A lower bound worked in full for acetaldehyde oxide (CH₃CHOO), (4e, 4o)

The model geometry is Cs, with these bond lengths in Å: C1–C2 1.47; C2–O1 1.26; O1–O2 1.32; C1–H1, C1–H2 1.10; C1–H3 1.09; C2–H4 1.09. Angles: O1–C2–C1 120°, O2–O1–C2 118°, H4–C2–C1 126°, H3–C1–C2 112°, H1–C1–C2 109°. Dihedrals: H1–C1–C2–O1 57°, O2–O1–C2–C1 0°, O1–C2–C1–H3 180°, H4–C2–C1–H3 0°. H is the Coulomb Hamiltonian of 4 electrons in the 4 natural orbitals of a ¹A′ CASSCF/cc-pVDZ solution, with 14 inner orbitals (12 a′, 2 a″) kept full.

Orbitals (Cs labels; main atomic weights):
1 (a′): σ(O1–O2); O1 2p 48%, O2 2p 40%
2 (a″): π(C2–O1); O1 2p 66%, C2 2p 31%
3 (a″): π*(C2–O1); C2 2p 57%, O1 2p 27%
4 (a′): σ*(O1–O2); O2 2p 55%, O1 2p 24%

With E_pq = Σ_σ a†_pσ a_qσ, and leaving out the constant energy of the nuclei and inner orbitals, H = Σ h_pq E_pq + ½ Σ (pq|rs)(E_pq E_rs − δ_qr E_ps). The integrals below, rounded to whole millihartrees (mEh), define this finite model, whose lower bounds say nothing about the continuum. Those not related to them by permutation symmetry are zero.
h₁₁ = −2476, h₂₂ = −2168, h₃₃ = −1626, h₄₄ = −1583, h₁₄ = 401, h₂₃ = −467
(11|11) = 722, (22|22) = 593, (33|33) = 559, (44|44) = 805, (11|22) = 507, (11|33) = 477, (11|44) = 736, (22|33) = 557, (22|44) = 495, (33|44) = 473
(12|12) = 23, (13|13) = 18, (14|14) = 229, (23|23) = 181, (24|24) = 16, (34|34) = 21
(11|14) = −99, (11|23) = 173, (12|13) = 19, (12|24) = −17, (12|34) = −19, (13|24) = −16, (13|34) = −17, (14|22) = −157, (14|23) = −94, (14|33) = −142, (14|44) = −53, (22|23) = 131, (23|33) = 91, (23|44) = 179, (24|34) = 17

Enclose its lowest singlet energy E by a trial state and a certificate short enough to check.

Energy bounds are rounded outwards (lower ones down, upper ones up), and floors on eigenvalues and the certificate's constant are rounded down. Gaps come from the printed energies.

The determinant Φ with occupations |2200⟩ has E₀ = 2h₁₁ + 2h₂₂ + (11|11) + (22|22) + 4(11|22) − 2(12|12) = −5991. These orthogonal functions have its spin:
E₃₂²Φ/2, with coupling to Φ (23|23) = 181, lies −2h₂₂ + 2h₃₃ − (22|22) + (33|33) − 4(11|22) + 4(11|33) + 2(12|12) − 2(13|13) = 940 above it
E₄₁²Φ/2, with coupling to Φ (14|14) = 229, lies −2h₁₁ + 2h₄₄ − (11|11) + (44|44) − 4(11|22) + 4(22|44) + 2(12|12) − 2(24|24) = 1835 above it
E₃₂E₄₁Φ, with squared norm 4 and coupling to Φ −2(13|24) + 4(14|23) = −344
E₃₁²E₄₂²Φ/4, with coupling to Φ 0
On Φ and these, H − E₀ has the lower triangle [0; 181, 940; 229, 0, 1835; −344, −338, −338, 7016; 0, 229, 181, −344, 2787]. The coefficients 1, −0.17, −0.12, 0.03, 0.03 give E ≤ −5991 − 73.1043/1.0478 ≤ −6060.76. Full CI, which is numerically exact, gives E ≤ −6062.533, so the correlation energy E₀ − E is 71.533 mEh.

On 4 electrons, H is a sum over pairs of K = (h + h′)/3 + v, where h and h′ act on the pair's two electrons and v is their repulsion. A singlet has on average 3 singlet and 3 triplet pairs. Each costs at least K's lowest eigenvalue for its spin (the D condition). The normalized pair 11 has 2×(−2476)/3 + 722 = −928.7, and 12 has (−2476 − 2168)/3 + 507 ± 23. Here are K's blocks, as rounded lower triangles, each with a floor on its eigenvalues that was proved by exact elimination.
Singlet 11, 14, 22, 23, 33, 44: [−928.7; 49.0, −388.0; 23.0, −24.0, −852.3; 26.9, −35.0, −34.9, −526.7; 18.0, −24.0, 181.0, −91.5, −525.0; 229.0, 114.1, 16.0, 24.0, 21.0, −250.3] ≥ −1002.8
Singlet 12, 13, 24, 34: [−1018.0; 36.3, −872.3; −40.3, −113.0, −739.3; −110.0, −25.3, 40.3, −575.7] ≥ −1049.5
Triplet 12, 13, 24, 34: [−1064.0; −1.7, −908.3; 6.3, 75.0, −771.3; 78.0, −8.7, 6.3, −617.7] ≥ −1077.4
Triplet 14, 23: [−846.0; −3.0, −888.7] ≥ −889.0
So E ≥ −3×1049.5 − 3×1077.4 = −6380.7, a gap of 445% of the correlation energy.

Holes give the Q condition. The full shell has the Fock elements F₁₁ = −2476 + 722 + 2×507 − 23 + 2×477 − 18 + 2×736 − 229 = 1416, F₂₂ = −2168 + 593 + 2×507 − 23 + 2×557 − 181 + 2×495 − 16 = 1323, F₃₃ = −1626 + 559 + 2×477 − 18 + 2×557 − 181 + 2×473 − 21 = 1727, F₄₄ = −1583 + 805 + 2×736 − 229 + 2×495 − 16 + 2×473 − 21 = 2364, F₁₄ = −315 and F₂₃ = 423, and the energy tr(h + F) = −1023. Its 4 holes have −F for h and the same repulsion, and form 3 singlet and 3 triplet pairs.
Singlet 11, 14, 22, 23, 33, 44: [−222.0; 8.5, −295.0; 23.0, −24.0, −289.0; 26.9, −35.0, −14.1, −278.7; 18.0, −24.0, 181.0, −70.7, −592.3; 229.0, 73.5, 16.0, 24.0, 21.0, −771.0] ≥ −863.7
Singlet 12, 13, 24, 34: [−383.0; 51.0, −552.7; −69.0, −113.0, −718.0; −110.0, −54.0, 55.0, −869.7] ≥ −903.5
Triplet 12, 13, 24, 34: [−429.0; 13.0, −588.7; 35.0, 75.0, −750.0; 78.0, 20.0, 21.0, −911.7] ≥ −925.8
Triplet 14, 23: [−753.0; −3.0, −640.7] ≥ −753.1
So E ≥ −1023 − 3×903.5 − 3×925.8 = −6510.9, a gap of 627%.

Subtracting squares first does better. Let γ_pq = ⟨E_pq⟩ and Γ_pq,rs = Σ_στ ⟨a†_pσ a†_qτ a_sτ a_rσ⟩ = Γ_qp,sr = Γ_rs,pq in a real state, so that ⟨H⟩ = Σ h_pq γ_pq + ½ Σ (pr|qs) Γ_pq,rs. ‖B‖² is ⟨B†B⟩ summed over any spin components, P†_pq = a†_p↑a†_q↓ + a†_q↑a†_p↓ (one term if p = q), and σ_pq = a†_p σ a_q with Pauli's matrices.
s₁ = ‖P†₂₂ + 0.18P†₃₃ − 0.12P†₂₃‖² = 1.0612 − 1.0144γ₂₂ − 0.0468γ₃₃ + 0.2832γ₂₃ + 0.5Γ₂₂,₂₂ + 0.0144Γ₂₃,₂₃ + 0.0144Γ₂₃,₃₂ + 0.0162Γ₃₃,₃₃ − 0.24Γ₂₂,₂₃ + 0.18Γ₂₂,₃₃ − 0.0432Γ₂₃,₃₃
s₂ = ‖E₁₄ − 0.32E₂₃ + 0.15E₄₁ − 0.15E₃₂‖² = 0.0225γ₁₁ + 0.0225γ₂₂ + 0.1024γ₃₃ + γ₄₄ + 1.0225Γ₁₄,₄₁ + 0.1249Γ₂₃,₃₂ + 0.3Γ₁₁,₄₄ − 0.396Γ₁₂,₄₃ − 0.685Γ₁₃,₄₂ + 0.096Γ₂₂,₃₃
s₃ = ‖E₁₃ + 0.83E₁₂ − 0.74E₄₃ + 0.33E₂₁‖² = 0.1089γ₁₁ + 0.6889γ₂₂ + 1.5476γ₃₃ + 1.66γ₂₃ + 0.7978Γ₁₂,₂₁ + Γ₁₃,₃₁ + 0.5476Γ₃₄,₄₃ + 0.5478Γ₁₁,₂₂ + 0.66Γ₁₁,₂₃ + 1.66Γ₁₂,₃₁ − 1.2284Γ₁₃,₂₄ − 1.48Γ₁₃,₃₄ − 0.4884Γ₁₄,₂₃
s₄ = ‖P†₁₁ + 0.35P†₁₄ + 0.12P†₄₄‖² = 1.2594 − 1.1225γ₁₁ − 0.1369γ₄₄ − 0.784γ₁₄ + 0.5Γ₁₁,₁₁ + 0.1225Γ₁₄,₁₄ + 0.1225Γ₁₄,₄₁ + 0.0072Γ₄₄,₄₄ + 0.7Γ₁₁,₁₄ + 0.12Γ₁₁,₄₄ + 0.084Γ₁₄,₄₄
s₅ = ‖σ₁₄ − 0.29σ₂₃ − 0.13σ₄₁ + 0.08σ₃₂‖² = 0.0507γ₁₁ + 0.0192γ₂₂ + 0.2523γ₃₃ + 3γ₄₄ − 2.0338Γ₁₄,₁₄ − 1.0169Γ₁₄,₄₁ − 0.181Γ₂₃,₂₃ − 0.0905Γ₂₃,₃₂ + 0.78Γ₁₁,₄₄ − 0.4708Γ₁₂,₃₄ − 0.2354Γ₁₂,₄₃ + 1.2016Γ₁₃,₂₄ + 0.6008Γ₁₃,₄₂ + 0.1392Γ₂₂,₃₃
s₆ = ‖E₂₄ − 0.46E₁₂‖² = 0.2116γ₂₂ + γ₄₄ + 0.2116Γ₁₂,₂₁ + Γ₂₄,₄₂ − 0.92Γ₁₄,₂₂
s₇ = ‖E₂₄ + 0.85E₃₄ − 0.61E₂₁‖² = 0.3721γ₁₁ + 1.7225γ₄₄ − 1.22γ₁₄ + 0.3721Γ₁₂,₂₁ + Γ₂₄,₄₂ + 0.7225Γ₃₄,₄₃ − 1.22Γ₁₂,₂₄ − 1.037Γ₁₃,₂₄ + 1.7Γ₂₄,₄₃
s₈ = ‖E₁₃ − 0.88E₁₂ + 0.45E₄₃ + 0.19E₂₁‖² = 0.0361γ₁₁ + 0.7744γ₂₂ + 1.2025γ₃₃ − 1.76γ₂₃ + 0.8105Γ₁₂,₂₁ + Γ₁₃,₃₁ + 0.2025Γ₃₄,₄₃ − 0.3344Γ₁₁,₂₂ + 0.38Γ₁₁,₂₃ − 1.76Γ₁₂,₃₁ − 0.792Γ₁₃,₂₄ + 0.9Γ₁₃,₃₄ + 0.171Γ₁₄,₂₃
s₉ = ‖E₂₃ + 0.35E₁₄ + 0.15E₃₂ − 0.04E₄₁‖² = 0.0016γ₁₁ + 0.0225γ₂₂ + γ₃₃ + 0.1225γ₄₄ + 0.1241Γ₁₄,₄₁ + 1.0225Γ₂₃,₃₂ − 0.028Γ₁₁,₄₄ + 0.025Γ₁₂,₄₃ + 0.688Γ₁₃,₄₂ + 0.3Γ₂₂,₃₃

In ⟨H⟩ − 243.5s₁ − 437s₂ − 45s₃ − 135.9s₄ − 61s₅ − 39.9s₆ − 27.7s₇ − 20s₈ − 98s₉, these coefficients change:
constant: −1.0612×243.5 − 1.2594×135.9 ≥ −429.56
γ₁₁: −2476 − 0.0225×437 − 0.1089×45 + 1.1225×135.9 − 0.0507×61 − 0.3721×27.7 − 0.0361×20 − 0.0016×98 ≈ −2352.46
γ₂₂: −2168 + 1.0144×243.5 − 0.0225×437 − 0.6889×45 − 0.0192×61 − 0.2116×39.9 − 0.7744×20 − 0.0225×98 ≈ −1989.13
γ₃₃: −1626 + 0.0468×243.5 − 0.1024×437 − 1.5476×45 − 0.2523×61 − 1.2025×20 − 98 ≈ −1866.44
γ₄₄: −1583 − 437 + 0.1369×135.9 − 3×61 − 39.9 − 1.7225×27.7 − 0.1225×98 ≈ −2284.01
γ₁₄: 802 + 0.784×135.9 + 1.22×27.7 ≈ 942.34
γ₂₃: −934 − 0.2832×243.5 − 1.66×45 + 1.76×20 ≈ −1042.46
Γ₁₁,₁₁: 361 − 0.5×135.9 = 293.05
Γ₁₂,₂₁: 23 − 0.7978×45 − 0.2116×39.9 − 0.3721×27.7 − 0.8105×20 ≈ −47.86
Γ₁₃,₃₁: 18 − 45 − 20 = −47
Γ₁₄,₁₄: 736 − 0.1225×135.9 + 2.0338×61 ≈ 843.41
Γ₁₄,₄₁: 229 − 1.0225×437 − 0.1225×135.9 + 1.0169×61 − 0.1241×98 ≈ −184.61
Γ₂₂,₂₂: 296.5 − 0.5×243.5 = 174.75
Γ₂₃,₂₃: 557 − 0.0144×243.5 + 0.181×61 ≈ 564.53
Γ₂₃,₃₂: 181 − 0.0144×243.5 − 0.1249×437 + 0.0905×61 − 1.0225×98 ≈ 28.23
Γ₂₄,₄₂: 16 − 39.9 − 27.7 = −51.6
Γ₃₃,₃₃: 279.5 − 0.0162×243.5 ≈ 275.56
Γ₃₄,₄₃: 21 − 0.5476×45 − 0.7225×27.7 − 0.2025×20 ≈ −27.71
Γ₄₄,₄₄: 402.5 − 0.0072×135.9 ≈ 401.52
Γ₁₁,₁₄: −198 − 0.7×135.9 = −293.13
Γ₁₁,₂₂: 23 − 0.5478×45 + 0.3344×20 ≈ 5.04
Γ₁₁,₂₃: 38 − 0.66×45 − 0.38×20 = 0.7
Γ₁₁,₄₄: 229 − 0.3×437 − 0.12×135.9 − 0.78×61 + 0.028×98 ≈ 36.76
Γ₁₂,₂₄: −34 + 1.22×27.7 ≈ −0.21
Γ₁₂,₃₁: 38 − 1.66×45 + 1.76×20 = −1.5
Γ₁₂,₃₄: −32 + 0.4708×61 ≈ −3.28
Γ₁₂,₄₃: −188 + 0.396×437 + 0.2354×61 − 0.025×98 ≈ −3.04
Γ₁₃,₂₄: −38 + 1.2284×45 − 1.2016×61 + 1.037×27.7 + 0.792×20 ≈ −11.45
Γ₁₃,₃₄: −34 + 1.48×45 − 0.9×20 = 14.6
Γ₁₃,₄₂: −188 + 0.685×437 − 0.6008×61 − 0.688×98 ≈ 7.27
Γ₁₄,₂₂: −34 + 0.92×39.9 ≈ 2.71
Γ₁₄,₂₃: −38 + 0.4884×45 − 0.171×20 ≈ −19.44
Γ₁₄,₄₄: −106 − 0.084×135.9 ≈ −117.42
Γ₂₂,₂₃: 262 + 0.24×243.5 = 320.44
Γ₂₂,₃₃: 181 − 0.18×243.5 − 0.096×437 − 0.1392×61 − 0.3×98 ≈ 57.33
Γ₂₃,₃₃: 182 + 0.0432×243.5 ≈ 192.52
Γ₂₄,₄₃: 34 − 1.7×27.7 = −13.09
Sharing each, unrounded, among its equal moments gives new integrals, and a new K.
Singlet 11, 14, 22, 23, 33, 44: [−982.21; 14.84, −886.69; 5.04, 1.91, −976.59; 0.49, −25.72, −19.12, −692.43; 18.00, −24.04, 57.33, −109.58, −693.18; 36.76, 139.09, 16.00, 24.04, 21.00, −719.63] ≥ −988.28
Singlet 12, 13, 24, 34: [−988.06; −1.49, −976.30; −0.05, −2.09, −980.98; −3.16, 22.36, −1.29, −938.19] ≥ −988.27
Triplet 12, 13, 24, 34: [−892.34; 0.01, −882.30; −0.16, −9.36, −877.78; −0.12, −7.76, 11.80, −882.78] ≥ −892.35
Triplet 14, 23: [−517.47; 6.28, −748.88] ≥ −749.06
So E ≥ −429.56 − 3×988.28 − 3×892.35 = −6071.45, a gap of 12%, and with the short trial state −6071.45 ≤ E ≤ −6060.76.

What each square buys, with the weights optimized afresh each time:
square | E ≥ with those up to it | E ≥ with all but it
s₁ | −6255.9 | −6180.4
s₂ | −6170.0 | −6201.2
s₃ | −6126.0 | −6137.7
s₄ | −6108.2 | −6114.7
s₅ | −6096.0 | −6091.5
s₆ | −6091.7 | −6081.4
s₇ | −6090.6 | −6087.5
s₈ | −6077.4 | −6090.4
s₉ | −6071.3 | −6077.4

A semidefinite program over all squares of aa, a†a† and a†a (DQG) certifies −6065.16 (a gap of 3.7%, in 0.02 s). Adding T1 and T2′, the sums of two squares of cubic operators whose three-electron terms cancel, gives −6062.667 (a gap of 0.19%, in 0.04 s).